Bound states of a network with eleven attractive vertices and one lead

The wires are BC, DE, HI, KL of length 1; AB, AL, EF, IJ, IK of length 2; BD, EG, EH of length 3. A half-infinite lead starts at E. A continuous ψ has the energy ∫ψ′² + Σαψ(vertex)², with α = −1 at A, B, C, D, F, G, H, I, J, K and L; α = 0 at E. Count the levels λ = −κ² below the continuum, and bound them.

Bounds on λ and κ are rounded outwards (lower ones down, upper ones up), and for the supersolution κ coth κℓ is rounded down and κ/sinh κℓ up. Percentages and factors come from the printed bounds, and are rounded up.

For given vertex values, named after the vertices, the least energy is approached with ψ linear on the wires and nearly constant on the leads:

5B²/6 + D²/3 + 13E²/6 − F²/2 − 2G²/3 + H²/3 + I² − J²/2 + K²/2 + L²/2 − AB − AL − 2BC − 2BD/3 − 2DE − EF − 2EG/3 − 2EH/3 − 2HI − IJ − IK − 2KL
= −(1/2)(F + E)² − (2/3)(G + E/2)² − (1/2)(J + I)² + (1/3)(D − B − 3E)² − (1/6)(E + 6B + 2H)² + (H + 2B − I)² + (1/2)(I + 4B − K)² + (1/2)(L − A − 2K)² − (1/2)(A + B + 2K)² − 5(B + C/5 − 3K/5)² + (1/5)(C − 3K)².

With six negative squares, there are exactly six negative levels. Only eleven squares appear, so there is also a bounded solution at exactly zero energy.

Cutting every wire at its midpoint lowers all levels, and forcing ψ = 0 at a vertex's neighbours raises the lowest. Either way, each attractive vertex is left at the centre of a star, whose κ solves one equation.

vertex | cut star | pinned star
A | κ[2 tanh(κ)] = 1, κ ≤ 0.772 | unbound: Σ1/ℓ = 1 ≥ 1
B | κ[tanh(κ/2) + tanh(κ) + tanh(3κ/2)] = 1, κ ≤ 0.627 | unbound: Σ1/ℓ = 11/6 ≥ 1
C | κ[tanh(κ/2)] = 1, κ ≤ 1.544 | unbound: Σ1/ℓ = 1 ≥ 1
D, H | κ[tanh(κ/2) + tanh(3κ/2)] = 1, κ ≤ 0.816 | unbound: Σ1/ℓ = 4/3 ≥ 1
F, J | κ[tanh(κ)] = 1, κ ≤ 1.2 | κ[coth(2κ)] = 1, κ ≥ 0.957
G | κ[tanh(3κ/2)] = 1, κ ≤ 1.082 | κ[coth(3κ)] = 1, κ ≥ 0.994
I | κ[tanh(κ/2) + 2 tanh(κ)] = 1, κ ≤ 0.67 | unbound: Σ1/ℓ = 2 ≥ 1
K, L | κ[tanh(κ/2) + tanh(κ)] = 1, κ ≤ 0.888 | unbound: Σ1/ℓ = 3/2 ≥ 1

So −2.39 ≤ λ₁ ≤ −0.988.

For given vertex values, the least energy plus κ²∫ψ² is a quadratic form. Its matrix Q has the diagonal α + κ×(leads) + Σκ coth κℓ and the off-diagonals −κ/sinh κℓ. At κ = 1.01, (κ coth κℓ, κ/sinh κℓ) is (1.318, 0.849) for ℓ = 1; (1.046, 0.273) for ℓ = 2; (1.014, 0.098) for ℓ = 3. Rounded down and applied to (7, 22, 59, 3, 2, 12, 14, 6, 9, 54, 5, 5), Q gives

A: 1.092×7 − 0.273×(22 + 5) = 0.273
B: 2.378×22 − 0.273×7 − 0.849×59 − 0.098×3 = 0.02
C: 0.318×59 − 0.849×22 = 0.084
D: 1.332×3 − 0.098×22 − 0.849×2 = 0.142
E: 5.402×2 − 0.849×3 − 0.273×12 − 0.098×(14 + 6) = 3.021
F: 0.046×12 − 0.273×2 = 0.006
G: 0.014×14 − 0.098×2 = 0
H: 1.332×6 − 0.098×2 − 0.849×9 = 0.155
I: 2.410×9 − 0.849×6 − 0.273×(54 + 5) = 0.489
J: 0.046×54 − 0.273×9 = 0.027
K: 1.364×5 − 0.273×9 − 0.849×5 = 0.118
L: 1.364×5 − 0.273×7 − 0.849×5 = 0.664

Such a positive vector with no negative row (a supersolution) makes Q positive semidefinite, so λ₁ ≥ −1.0201. In general Q has one negative pivot for each level below −κ². Take the pivots from A to L.

At κ = 1.007 they are 1.09, 2.30, 0.0042, 1.01, 4.68, 0.028, 0.0085, 1.32, 1.86, 0.0033, 0.823, 0.175, and at 1.006 the negative one is L's −0.40, so −1.0141 ≤ λ₁ ≤ −1.0120.
At κ = 1.005 they are 1.08, 2.30, 0.0019, 0.624, 4.22, 0.024, 0.0058, 1.32, 1.85, 0.0011, −0.127, 8.27, and at 1.004 the negative ones are D's −0.47 and K's −11, so −1.0101 ≤ λ₂ ≤ −1.0080.
At κ = 0.999 they are 1.07, 2.28, −0.0051, 1.59, 4.90, 0.021, 0.00043, 1.28, 1.82, −0.0054, 1.63, 0.888, and at 0.998 the negative ones are C's −0.0062, G's −0.00066 and J's −0.0060, so −0.9981 ≤ λ₃ ≤ −0.9960.
At κ = 0.975 they are 1.03, 2.22, −0.033, 1.32, 4.69, −0.0018, 0.00063, 0.668, 1.23, −0.050, 1.33, 0.651, and at 0.974 the negative ones are C's −0.034, F's −0.0027, G's −0.0079 and J's −0.031, so −0.9507 ≤ λ₄ ≤ −0.9486.
At κ = 0.765 they are 0.681, 1.63, −0.318, 0.977, 3.51, −0.194, −0.225, 0.963, 1.01, −0.279, 0.960, 0.0016, and at 0.764 the negative ones are C's −0.32, F's −0.20, G's −0.23, J's −0.28 and L's −0.0023, so −0.5853 ≤ λ₅ ≤ −0.5836.
At κ = 0.429 they are 0.234, 0.337, −2.73, 0.565, 1.44, −0.520, −0.534, 0.529, −0.484, 0.023, −5.98, 0.014, and at 0.428 the negative ones are C's −2.8, F's −0.52, G's −0.53, I's −0.49, K's −7.6 and L's −0.025, so −0.18405 ≤ λ₆ ≤ −0.18318.

Against those upper bounds, κ² of the deepest cut stars overstates the binding energies by at most a factor of 2.4, 43%, 45%, 24%, 36% and a factor of 4.4, and the supersolution, with κ set just above the numerical ground state's, overstates the first by at most 0.81%.